Ground-state bootstrap of three planar rotors with chiral coupling

The angles φⱼ have period 2π, and nⱼ = −i ∂/∂φⱼ has no cut-off. H = n₁² + n₂² + n₃² + V, with
  V = cos φ₁ + cos φ₃ + 6 sin(φ₁ − φ₃) + 6 sin(φ₁ − φ₂) + 6 sin(φ₂ − φ₃).
Bound the ground energy E₀ on both sides.

Bounds, including derived ones, are rounded outwards (lower ones down, upper ones up). Gaps and growth factors come from the printed numbers.

The ground state is invariant under (φ₁, φ₂, φ₃) → (−φ₃, −φ₂, −φ₁). For an angle θ, write i[H, θ] = 2κm with [θ, m] = i, and V′ = i[m, V]. The stationarity of m sin tθ is the recursion 2κt⟨m cos tθ m⟩ = ⟨V′ sin tθ⟩ − ½κt³⟨cos tθ⟩. For instance, at t = 1:
  θ = φ₁: κ = 1, m = n₁, V′ = −sin φ₁ + 6 cos(φ₁ − φ₃) + 6 cos(φ₁ − φ₂)
    ⟨m cos θ m⟩ = −0.25 − 0.25⟨cos φ₁⟩ + 1.5⟨sin φ₂⟩ + 1.5⟨sin φ₃⟩ + 0.25⟨cos 2φ₁⟩ + 1.5⟨sin(2φ₁ − φ₃)⟩ + 1.5⟨sin(2φ₁ − φ₂)⟩
  θ = φ₁ − φ₃: κ = 2, m = 0.5n₁ − 0.5n₃, V′ = −0.5 sin φ₁ + 0.5 sin φ₃ + 6 cos(φ₁ − φ₃) + 3 cos(φ₁ − φ₂) + 3 cos(φ₂ − φ₃)
    ⟨m cos θ m⟩ = (−⟨cos φ₁⟩ − ⟨cos φ₃⟩ − 4⟨cos(φ₁ − φ₃)⟩ + 6⟨sin(φ₁ − φ₂)⟩ + 6⟨sin(φ₂ − φ₃)⟩ + ⟨cos(2φ₁ − φ₃)⟩ + ⟨cos(φ₁ − 2φ₃)⟩ + 12⟨sin(2φ₁ − 2φ₃)⟩ + 6⟨sin(2φ₁ − φ₂ − φ₃)⟩ + 6⟨sin(φ₁ + φ₂ − 2φ₃)⟩)/16
  θ = φ₁ − φ₂: κ = 2, m = 0.5n₁ − 0.5n₂, V′ = −0.5 sin φ₁ + 3 cos(φ₁ − φ₃) + 6 cos(φ₁ − φ₂) − 3 cos(φ₂ − φ₃)
    ⟨m cos θ m⟩ = (−⟨cos φ₂⟩ − 6⟨sin(φ₁ − φ₃)⟩ − 4⟨cos(φ₁ − φ₂)⟩ − 6⟨sin(φ₂ − φ₃)⟩ + ⟨cos(2φ₁ − φ₂)⟩ + 6⟨sin(2φ₁ − φ₂ − φ₃)⟩ + 12⟨sin(2φ₁ − 2φ₂)⟩ − 6⟨sin(φ₁ − 2φ₂ + φ₃)⟩)/16

For a real periodic F, H is the local energy ε = (H exp F)/exp F plus a positive form in the operators ∂ⱼ − ∂ⱼF. Take
  F = −0.2 cos φ₁ − 0.2 cos φ₃ − 0.8 sin(φ₁ − φ₃) − 0.9 sin(φ₁ − φ₂) − 0.9 sin(φ₂ − φ₃)
  ∂₁F = 0.2 sin φ₁ − 0.8 cos(φ₁ − φ₃) − 0.9 cos(φ₁ − φ₂)
  ∂₂F = 0.9 cos(φ₁ − φ₂) − 0.9 cos(φ₂ − φ₃)
  ∂₃F = 0.2 sin φ₃ + 0.8 cos(φ₁ − φ₃) + 0.9 cos(φ₂ − φ₃)
  ε = −2.3 + 0.8 cos φ₁ − 0.16 sin φ₁ + 0.8 cos φ₃ + 0.16 sin φ₃ + 0.02 cos 2φ₁ + 0.81 cos(φ₁ − φ₃) + 4.4 sin(φ₁ − φ₃) − 0.72 cos(φ₁ − φ₂) + 4.2 sin(φ₁ − φ₂) − 0.72 cos(φ₂ − φ₃) + 4.2 sin(φ₂ − φ₃) + 0.02 cos 2φ₃ + 0.16 sin(2φ₁ − φ₃) + 0.18 sin(2φ₁ − φ₂) + 0.16 sin(φ₁ − 2φ₃) + 0.18 sin(φ₂ − 2φ₃) − 0.64 cos(2φ₁ − 2φ₃) − 0.72 cos(2φ₁ − φ₂ − φ₃) − 0.81 cos(2φ₁ − 2φ₂) − 0.72 cos(φ₁ + φ₂ − 2φ₃) + 0.81 cos(φ₁ − 2φ₂ + φ₃) − 0.81 cos(2φ₂ − 2φ₃)
A sum of squares proves ε ≥ −12, so E₀ ≥ −12.

At level L, an operator O combines products of up to L of V's exponentials, and of up to L − 1 with one nⱼ. Every state has ⟨O†O⟩ ≥ 0, and the ground state is stationary and has ⟨O†[H, O]⟩ ≥ 0 too. The least and greatest ⟨H⟩ that they allow bound E₀, by exactly checked semidefinite duals. The gap is from the lower bound to the best trial energy, relative to the zero-point energy, E₀ − min V ≈ 5.76.

L | operators | lower, from ⟨O†O⟩ alone | lower | upper | gap | seconds
1 | 14 | −11.31 | −11.25 | none | 0.065 | 0.1
2 | 78 | −10.893 | −10.8818 | −9.84 | 7.1×10⁻⁴ | 17

Trial states give E₀ ≤ −10.07 (a product state) and E₀ ≤ −10.8777 (all |nⱼ| ≤ 9). With constraints left out at level 2:

restriction | lower | distance from the best trial energy grows by
no exponential multiplies an nⱼ | −10.941 | ×15
⟨O†[H, O]⟩ ≥ 0 only at level 1, stationarity kept | −10.891 | ×3.2
no new operator uses φ₁ − φ₂ or φ₂ − φ₃ | −11.02 | ×35

The constraints bound other means too. The last two columns are uncertified.

mean of | certified at level 2, with ⟨H⟩ ≤ the trial energy | an optimum of ⟨O†O⟩ ≥ 0 at level 1 | product state
sin(φ₁ − φ₂) | [−0.6898, −0.6886] | −0.69 | −0.65
sin(φ₁ − φ₃) | [−0.7519, −0.7503] | −0.75 | −0.72
cos φ₁ | [−0.4099, −0.4017] | −0.41 | −0.49
n₁² | [0.9180, 0.9255] | 0.78 | 1.04

O = cos φ₁ + 0.6 sin φ₁ − cos φ₃ + 0.6 sin φ₃ + 0.3 cos(φ₁ − φ₂) + 0.2 sin(φ₁ − φ₂) − 0.3 cos(φ₂ − φ₃) − 0.2 sin(φ₂ − φ₃) has zero mean, ⟨O[H, O]⟩ ≤ 1.313 and ⟨O²⟩ ≥ 1.442, so E₁ − E₀ ≤ 0.911 (diagonalization gives 0.718). The harmonic approximation min V + ½Σω, with min V ≈ −16.635 and ω ≈ 0.85, 5.53, 5.75, gives −10.57, which is provably too high.